Bazley's bounds for two particles on a 3-sphere, with Rydberg-dressed repulsion

Two spin-½ fermions on the surface of a 3-sphere in ℝ⁴ have H = −½(∇₁² + ∇₂²) + V, with V = 5/(1 + r⁶) along the chord r, for unit radius. E is the lowest level of symmetry ³Dᵉ, whose states are functions of r times x₁y₁ − x₂y₂.

Bounds are rounded outwards (lower ones down, upper ones up). Gaps come from the printed numbers.

Write the state as f(r) times the free state with orbital momenta 0 and 2. On f, H = 4 + K + V, and means ⟨…⟩ have the weight r⁴(4 − r²)^(3/2) on [0, 2]. Here Krᵏ = ¼k(k + 8) rᵏ − k(k + 3) rᵏ⁻², so Kr² = −10 + 5r². ⟨Krᵏ⟩ = 0 gives ⟨r²⟩ = 2, ⟨r⁴⟩ = 14/3, ⟨r⁶⟩ = 12, ⟨r⁸⟩ = 33 and ⟨r¹⁰⟩ = 286/3.

K has eigenfunctions f₀ = 1 and f₁ = 1 − (1/2)r², at 0 and 5, and ⟨f₁²⟩ = ⟨1 − r² + (1/4)r⁴⟩ = 1 − 2 + 7/6 = 1/6. If P projects on the first n, Schwarz's inequality gives Bazley's V ≥ P(PV⁻¹P)⁻¹P. K plus this smaller operator is an n × n matrix with all other levels untouched, so its levels are lower bounds. V⁻¹ = (1 + r⁶)/5 needs
⟨f₀|1 + r⁶|f₀⟩ = ⟨1 + r⁶⟩ = 1 + 12 = 13
⟨f₀|1 + r⁶|f₁⟩ = ⟨1 − (1/2)r² + r⁶ − (1/2)r⁸⟩ = 1 − 1 + 12 − 33/2 = −9/2
⟨f₁|1 + r⁶|f₁⟩ = ⟨1 − r² + (1/4)r⁴ + r⁶ − r⁸ + (1/4)r¹⁰⟩ = 3.
Normalized, V⁻¹ ≈ [[2.600, −2.205], [−2.205, 3.600]], which is inverted before rounding.
n = 1 gives the level 5/13 ≈ 0.385 < 5, so E − 4 ≥ 0.384.
For n = 2, inverting and adding K gives [[0.800, 0.490], [0.490, 5.578]], with lowest eigenvalue 3.189 − √(2.389² + 0.490²) ≈ 0.750 < 12, so E − 4 ≥ 0.750.

Rayleigh–Ritz in the same functions gives upper bounds. Here are the bounds on E − 4, with gaps relative to V's shift of this level, about 0.872.
n | lower | upper | gap
1 | 0.384 | 1.056 | 77%
2 | 0.750 | 0.881 | 15%
4 | 0.8682 | 0.8723 | 0.47%
8 | 0.871920 | 0.871987 | 0.0077%
16 | 0.871984531 | 0.871984547 | 1.8×10⁻⁶%
32 | 0.87198454635 | 0.87198454636 | 1.1×10⁻⁹%
Altogether 4.87198454635 ≤ E ≤ 4.87198454636.